Bazley's projection for a perturbed oscillator on the half-line

(a) A particle on the half-line x > 0, with ψ(0) = 0, has H = −d²/dx² + V with V = V₀ + P, V₀ = 4x² and P = 2x²/(x² + 2) (ħ²/2m = 1). E₀ is its lowest energy. Bound E₀ from below using only matrix elements of 1/P.
(b) As in (a), with P = 4x²/(x² + 2).

Bounds are rounded outwards (lower ones down, upper ones up). Gaps and percentages come from the rounded numbers as printed.

(a) Writing ψ = xf(x) makes f a radial function in 3 dimensions, with ∇²f = f″ + 2f′/x and weight x².

With V₀ alone the levels are eₙ = 2(4n + 3), so E₀ ≥ 6. As P > 0, Cauchy–Schwarz gives P ≥ Σ|φᵢ⟩(M⁻¹)ᵢⱼ⟨φⱼ| over the first few eigenfunctions, with Mᵢⱼ = (φᵢ, φⱼ/P). This leaves all other levels unmoved. Here 1/P = 1/2 + 1/x². In units of ‖φ₀‖², integrals are averages over e^(−2x²), with ⟨xⁿ⁺²⟩/⟨xⁿ⟩ = (n + 3)/4.

Start with φ₀ = e^(−x²):
  M₀₀ = ⟨1/x² + 1/2⟩ = 4 + 1/2 = 9/2
The lowest level moves to 6 + 2/9 = 56/9, which is under e₁ = 14 and so bounds E₀.

Add φ₁ = (1 − 4x²/3)e^(−x²), of energy 14 and squared norm 2/3:
  M₀₁ = ⟨1/x² − 5/6 − 2x²/3⟩ = 4 − 5/6 − 1/2 = 8/3
  M₁₁ = ⟨1/x² − 13/6 + 4x²/9 + 8x⁴/9⟩ = 4 − 13/6 + 1/3 + 5/6 = 3
On this span the operator is diag(e) + M⁻¹diag(‖φ‖²) = [[744/115, −32/115], [−48/115, 1664/115]]. Its characteristic equation 115E² − 2408E + 10752 = 0 has no root below 6.455, which is under e₂ = 22 and so bounds E₀.

Add φ₂ = (1 − 8x²/3 + 16x⁴/15)e^(−x²), of energy 22 and squared norm 8/15:
  M₀₂ = ⟨1/x² − 13/6 − 4x²/15 + 8x⁴/15⟩ = 4 − 13/6 − 1/5 + 1/2 = 32/15
  M₁₂ = ⟨1/x² − 7/2 + 118x²/45 + 8x⁴/9 − 32x⁶/45⟩ = 4 − 7/2 + 59/30 + 5/6 − 7/6 = 32/15
  M₂₂ = ⟨1/x² − 29/6 + 296x²/45 − 16x⁴/15 − 128x⁶/75 + 128x⁸/225⟩ = 4 − 29/6 + 74/15 − 1 − 14/5 + 21/10 = 12/5
On this span the operator is diag(e) + M⁻¹diag(‖φ‖²) = [[11976/1847, −416/1847, −128/1847], [−624/1847, 27264/1847, −704/1847], [−240/1847, −880/1847, 41784/1847]]. Its characteristic equation 1847E³ − 81024E² + 1064000E − 3993600 = 0 has no root below 6.4741, which is under e₃ = 30 and so bounds E₀.

Upper bound. Take f = (2 + x²)φ with φ = e^(−4x²/3), where the prefactor cancels the denominator of P. Averaging over the normalized φ², ⟨xⁿ⁺²⟩/⟨xⁿ⟩ = 3(n + 3)/16, so ⟨x²⟩ = 9/16, ⟨x⁴⟩ = 135/256 and ⟨x⁶⟩ = 2835/4096. Then
  norm = ⟨x⁴ + 4x² + 4⟩ = 135/256 + 9/4 + 4 = 1735/256
  kinetic = ⟨64x⁶/9 + 160x⁴/9 + 100x²/9⟩ = 315/64 + 75/8 + 25/4 = 1315/64
  potential = ⟨4x⁶ + 18x⁴ + 20x²⟩ = 2835/1024 + 1215/128 + 45/4 = 24075/1024
and E₀ ≤ (1315/64 + 24075/1024)/(1735/256) = 9023/1388 < 6.5008.

So 6.4741 ≤ E₀ ≤ 6.5008, a gap of 5.6% of the shift that P causes (0.477). Numerically (uncertified) E₀ ≈ 6.47656. On the same scale the lower bounds 6.0000, 6.2222, 6.4550 and 6.4741 miss it by 100%, 53%, 4.5% and 0.52%, and the upper by 5.1%.

(b) With V₀ alone the levels are eₙ = 2(4n + 3), so E₀ ≥ 6. Here 1/P = 1/4 + 1/(2x²).

Start with φ₀ = e^(−x²):
  M₀₀ = ⟨1/(2x²) + 1/4⟩ = 2 + 1/4 = 9/4
The lowest level moves to 6 + 4/9 = 58/9, which is under e₁ = 14 and so bounds E₀.

Add φ₁ = (1 − 4x²/3)e^(−x²), of energy 14 and squared norm 2/3:
  M₀₁ = ⟨1/(2x²) − 5/12 − x²/3⟩ = 2 − 5/12 − 1/4 = 4/3
  M₁₁ = ⟨1/(2x²) − 13/12 + 2x²/9 + 4x⁴/9⟩ = 2 − 13/12 + 1/6 + 5/12 = 3/2
On this span the operator is diag(e) + M⁻¹diag(‖φ‖²) = [[798/115, −64/115], [−96/115, 1718/115]]. Its characteristic equation 115E² − 2516E + 11868 = 0 has no root below 6.881, which is under e₂ = 22 and so bounds E₀.

Add φ₂ = (1 − 8x²/3 + 16x⁴/15)e^(−x²), of energy 22 and squared norm 8/15:
  M₀₂ = ⟨1/(2x²) − 13/12 − 2x²/15 + 4x⁴/15⟩ = 2 − 13/12 − 1/10 + 1/4 = 16/15
  M₁₂ = ⟨1/(2x²) − 7/4 + 59x²/45 + 4x⁴/9 − 16x⁶/45⟩ = 2 − 7/4 + 59/60 + 5/12 − 7/12 = 16/15
  M₂₂ = ⟨1/(2x²) − 29/12 + 148x²/45 − 8x⁴/15 − 64x⁶/75 + 64x⁸/225⟩ = 2 − 29/12 + 37/15 − 1/2 − 7/5 + 21/20 = 6/5
On this span the operator is diag(e) + M⁻¹diag(‖φ‖²) = [[12870/1847, −832/1847, −256/1847], [−1248/1847, 28670/1847, −1408/1847], [−480/1847, −1760/1847, 42934/1847]]. Its characteristic equation 1847E³ − 84474E² + 1163412E − 4620024 = 0 has no root below 6.9289, which is under e₃ = 30 and so bounds E₀.

Upper bound. Take f = (2 + x²)φ with φ = e^(−3x²/2), where the prefactor cancels the denominator of P. Averaging over the normalized φ², ⟨xⁿ⁺²⟩/⟨xⁿ⟩ = (n + 3)/6, so ⟨x²⟩ = 1/2, ⟨x⁴⟩ = 5/12 and ⟨x⁶⟩ = 35/72. Then
  norm = ⟨x⁴ + 4x² + 4⟩ = 5/12 + 2 + 4 = 77/12
  kinetic = ⟨9x⁶ + 24x⁴ + 16x²⟩ = 35/8 + 10 + 8 = 179/8
  potential = ⟨4x⁶ + 20x⁴ + 24x²⟩ = 35/18 + 25/3 + 12 = 401/18
and E₀ ≤ (179/8 + 401/18)/(77/12) = 3215/462 < 6.9589.

So 6.9289 ≤ E₀ ≤ 6.9589, a gap of 3.2% of the shift that P causes (0.936). Numerically (uncertified) E₀ ≈ 6.93585. On the same scale the lower bounds 6.0000, 6.4444, 6.8810 and 6.9289 miss it by 100%, 53%, 5.9% and 0.74%, and the upper by 2.5%.